Glauber dynamics of the Ising ferromagnet in a field on the rectangular lattice

Every site of the rectangular lattice (each site has 2 horizontal bonds and 2 vertical bonds) has a spin + or −. A configuration's weight has a factor 3 per horizontal bond with equal spins, 4/3 per vertical bond with equal spins and 5 per +. At rate 1 each site is redrawn given the rest. Bound the generator's least nonzero decay rate Δ, for all large periodic systems whose sides are multiples of 6 cells.

All bounds and ranges are rounded outwards (lower limits down, upper ones up). The percentage width comes from the printed bounds.

Dobrushin's bound. A one-site difference between two coupled copies heals at rate 1. It spreads to a neighbour no faster than its influence, the total variation by which it changes that neighbour's law. So Δ ≥ 1 − Σ influence. Throughout, outside neighbours are treated as independent, even if shared or adjacent, which only adds cases. A site's law, as one neighbour (the partner) changes, with one row for each value of its odds:
other neighbours | odds +:− without the partner | P(+) if the partner is +, − | influence (decimals rounded up)
horizontal bond:
horizontal +, vertical ++ | 80:3 | 80/81, 80/89 | 640/7209
horizontal +, vertical +− | 15:1 | 45/46, 5/6 | 10/69
horizontal +, vertical −− | 135:16 | 405/421, 45/61 | 0.2243
horizontal −, vertical ++ | 80:27 | 80/89, 80/161 | 0.4020
horizontal −, vertical +− | 5:3 | 5/6, 5/14 | 10/21
horizontal −, vertical −− | 15:16 | 45/61, 5/21 | 640/1281
vertical bond:
horizontal ++, vertical + | 60:1 | 80/81, 45/46 | 35/3726
horizontal ++, vertical − | 135:4 | 45/46, 405/421 | 315/19366
horizontal +−, vertical + | 20:3 | 80/89, 5/6 | 35/534
horizontal +−, vertical − | 15:4 | 5/6, 45/61 | 35/366
horizontal −−, vertical + | 20:27 | 80/161, 5/14 | 45/322
horizontal −−, vertical − | 5:12 | 5/14, 5/21 | 5/42
With the largest influences rounded up, 1 − (2·0.4997 + 2·45/322) is about −0.28, so it fails.

Pairs. Minus the generator is a sum H of projectors hₓ = 1 − (conditional average over site x), which commute unless adjacent, so H² ≥ H + Σ{h,h′} over bonds. Also {h,h′} ≥ −c(h + h′), with c the two sites' maximal correlation given the rest. The largest distinct values:
bond | their odds without each other | joint weights | c²
horizontal | 15:16, 15:16 | [[225,80], [80,256]] | 51200²/(305·336·305·336) = 0.24961
vertical | 20:27, 20:27 | [[400,405], [405,729]] | 127575²/(805·1134·805·1134) = 2025/103684
So the largest c on each bond equals the largest influence, and this gains nothing on Dobrushin.

The coefficient of h may depend on the other sites, which h leaves alone. An exact check shows {h,h′} + ah + a′h′ ≥ 0 with these a, listed by the site's odds without its partner, for partner +, −:
vertical bond: 60:1 → 0.01, 0.003; 135:4 → 0.046, −0.004; 20:3 → 0.075, 0.019; 20:27 → 0.269, 0.057; 15:4 → 0.119, 0.028; 5:12 → 0.276, 0.059
horizontal bond: 80:3 → 0.418, −0.035; 135:16 → 0.432, 0.079; 80:27 → 0.739, 0.159; 15:1 → 0.403, 0.016; 15:16 → 0.72, 0.369; 5:3 → 0.701, 0.261
Over its bonds, a site's a add up, for example, to 2·0.075 − 0.035 + 0.739 = 0.854 amid horizontal +−, vertical ++; 0.019 + 0.119 + 0.016 + 0.701 = 0.855 amid horizontal +−, vertical +−; −2·0.004 + 2·0.432 = 0.856 amid horizontal ++, vertical −−; 2·0.028 + 0.079 + 0.72 = 0.855 amid horizontal +−, vertical −−; 2·0.269 + 2·0.159 = 0.856 amid horizontal −−, vertical ++; 0.057 + 0.276 + 2·0.261 = 0.855 amid horizontal −−, vertical +−; 2·0.059 + 2·0.369 = 0.856 amid horizontal −−, vertical −−. The largest possible sum is 0.856, so Δ ≥ 0.144.

Clusters. A semidefinite program shares the products in H² among the bonds and the connected sets of k sites, so that each set's Σb{h,h′} + Σah is ≥ 0 for every boundary. Then Δ ≥ 1 − Σa, summed over the sets that contain a site.
k | shapes | boundary cases | Δ ≥ (each a constant) | Δ ≥ (each a depends on the neighbours) | unknowns in the latter | seconds
2 | 2 | 42 | fails (≈ −0.28) | 0.146 | 24 | 0.06
3 | 3 | 312 | fails (≈ −0.076) | 0.408 | 113 | 0.9
4 | 9 | 2428 | 0.0755 | 0.585 | 359 | 37
Without the positive products of non-neighbours, k = 4 gives 0.217.

Upper bound. Δ ≤ ⟨H²⟩/⟨H⟩ for any test function. Take Σεₓuₓ, with u = 1, −1 on +, − and ε of one sign. With dₓ = hₓuₓ, the ratio is 1 + 2Σ_bonds Re(ε*ε′)⟨dd′⟩/Σ_sites |ε|²⟨d²⟩. Each average lies between its extremes over all boundary conditions of a surrounding patch:
patch | ⟨d²⟩ | ⟨dd′⟩ horizontal | ⟨dd′⟩ vertical | Δ ≤
8 sites (0.03 s) | 0.058 to 0.235 | −0.0615 to −0.0057 | −0.0155 to −0.0006 | 0.947
10 sites (0.03 s) | 0.059 to 0.139 | −0.034 to −0.0057 | −0.00949 to −0.00066 | 0.909
14 sites (0.06 s) | 0.0598 to 0.09 | −0.0186 to −0.0057 | −0.00299 to −0.00067 | 0.859
20 sites (1 s) | 0.0599 to 0.0706 | −0.00861 to −0.00588 | −0.00121 to −0.00068 | 0.815
Per cell, the last is 1 + (−2·0.00588 − 2·0.00068)/(0.0706). So 0.585 ≤ Δ ≤ 0.815, a width of 28% of the upper bound.